Testing the textbook uncertainty estimate for a linear-plus-quadratic potential in four dimensions

(a) A particle in four dimensions has H = −∇² + V with V = r²/4 + r (ħ²/2m = 1). E₀ is its lowest energy. The kinetic energy here is at least 4/⟨r²⟩. Let C be the minimum over s > 0 of F = 4/s² + V(s). Prove or refute the claim E₀ ≥ C.
(b) As in (a), with V = r² + r.
(c) As in (a), with V = 9r² + r.

Bounds, including those on C, are rounded outwards (lower ones down, upper ones up). Gaps and percentages come from the rounded numbers as printed.

(a) The ground state has no node, so work among radial states. Here ∇²ψ = ψ″ + 3ψ′/r, with weight r³.

Jensen's inequality would settle it if V were convex in r², but r is concave in it. Here F = s²/4 + s + 4/s², and
  s²(F − 379/100) = s⁴/4 + s³ − 379s²/100 + 4 = (s − 8/5)²(s²/4 + 9s/5 + 181/500) + (121/125)(s − 98/55)² ≥ 0
while F(5/3) = 25/36 + 5/3 + 36/25 = 3421/900 < 3.802. So C is at most that, and at least 379/100 = 3.79.

The state ψ = e^(−a²r²/2) has ⟨rⁿ⁺²⟩/⟨rⁿ⟩ = (n + 4)/(2a²) and ⟨r⟩ = 3√π/(4a), and kinetic energy 2a². So ⟨H⟩ = 2a² + 1/(2a²) + 3√π/(4a), which has a minimum near a = 0.855, and a = 4/5 gives E₀ ≤ 32/25 + 25/32 + 15√π/16 < 3.723. That is less than C, so the claim is false.

A valid lower bound. For real W(r), integrating ‖ψ′ + Wψ‖² by parts gives H = A†A + U, with A = d/dr + W and U = V + div W − W², where div W = W′ + 3W/r (it is enough to treat ψ that vanish near r = 0). As A†A ≥ 0, E₀ ≥ inf U, and a number lies under U if the difference can be written with no negative term. With W = br + a, U = (1/4 − b²)r² + (1 − 2ab)r + 4b − a² + 3a/r, and inf U is largest near a = 0.390 and b = 0.500. For W = r/2 + 1/3,
  div W = 2 + 1/r and W² = r²/4 + r/3 + 1/9
  U = 2r/3 + 17/9 + 1/r
  r(U − 7/2) = 2r²/3 − 29r/18 + 1 = (2/3)(r − 29/24)² + 23/864 ≥ 0
so E₀ ≥ 7/2 = 3.5.

So 3.500 ≤ E₀ ≤ 3.723, a gap of 6.0% of the zero-point energy. Numerically (uncertified) E₀ ≈ 3.6981. On the same scale the lower bound misses it by 5.4%, and the upper by 0.67%. C ≈ 3.7996 lies above the numerical E₀ by 2.7% of that scale.

(b) Jensen's inequality would settle it if V were convex in r², but r is concave in it. Here F = s² + s + 4/s², and
  s²(F − 107/20) = s⁴ + s³ − 107s²/20 + 4 = (s − 13/10)²(s² + 18s/5 + 6559/2900) + (169/2900)(s − 227/130)² ≥ 0
while F(4/3) = 16/9 + 4/3 + 9/4 = 193/36 < 5.362. So C is at most that, and at least 107/20 = 5.35.

The state ψ = e^(−a²r²/2) has ⟨rⁿ⁺²⟩/⟨rⁿ⟩ = (n + 4)/(2a²) and ⟨r⟩ = 3√π/(4a), and kinetic energy 2a². So ⟨H⟩ = 2a² + 2/a² + 3√π/(4a), which has a minimum near a = 1.08, and a = 9/8 gives E₀ ≤ 81/32 + 128/81 + 2√π/3 < 5.294. That is less than C, so the claim is false.

A valid lower bound. With W = br + a, U = (1 − b²)r² + (1 − 2ab)r + 4b − a² + 3a/r, and inf U is largest near a = 0.227 and b = 1.00. For W = r + 1/4,
  div W = 4 + 3/(4r) and W² = r² + r/2 + 1/16
  U = r/2 + 63/16 + 3/(4r)
  r(U − 103/20) = r²/2 − 97r/80 + 3/4 = (1/2)(r − 97/80)² + 191/12800 ≥ 0
so E₀ ≥ 103/20 = 5.15.

So 5.150 ≤ E₀ ≤ 5.294, a gap of 2.7% of the zero-point energy. Numerically (uncertified) E₀ ≈ 5.2773. On the same scale the lower bound misses it by 2.4%, and the upper by 0.32%. C ≈ 5.3568 lies above the numerical E₀ by 1.5% of that scale.

(c) Jensen's inequality would settle it if V were convex in r², but r is concave in it. Here F = 9s² + s + 4/s², and
  s²(F − 1601/125) = 9s⁴ + s³ − 1601s²/125 + 4 = (s − 4/5)²(9s² + 77s/5 + 11/5) + (484/125)(s − 9/11)² ≥ 0
while F(4/5) = 144/25 + 4/5 + 25/4 = 1281/100 = 12.81. So C is at most that, and at least 1601/125 = 12.808.

The state ψ = e^(−a²r²/2) has ⟨rⁿ⁺²⟩/⟨rⁿ⟩ = (n + 4)/(2a²) and ⟨r⟩ = 3√π/(4a), and kinetic energy 2a². So ⟨H⟩ = 2a² + 18/a² + 3√π/(4a), which has a minimum near a = 1.76, and a = 7/4 gives E₀ ≤ 49/8 + 288/49 + 3√π/7 = 4705/392 + 3√π/7 < 12.7622. That is less than C, so the claim is false.

A valid lower bound. With W = br + a, U = (9 − b²)r² + (1 − 2ab)r + 4b − a² + 3a/r, and inf U is largest near a = 0.0817 and b = 3.00. For W = 3r + 1/12,
  div W = 12 + 1/(4r) and W² = 9r² + r/2 + 1/144
  U = r/2 + 1727/144 + 1/(4r)
  r(U − 9139/720) = r²/2 − 7r/10 + 1/4 = (1/2)(r − 7/10)² + 1/200 ≥ 0
so E₀ ≥ 9139/720 > 12.6930.

So 12.6930 ≤ E₀ ≤ 12.7622, a gap of 0.54% of the zero-point energy. Numerically (uncertified) E₀ ≈ 12.76131. On the same scale the lower bound misses it by 0.54%, and the upper by 0.0070%. C ≈ 12.80967 lies above the numerical E₀ by 0.38% of that scale.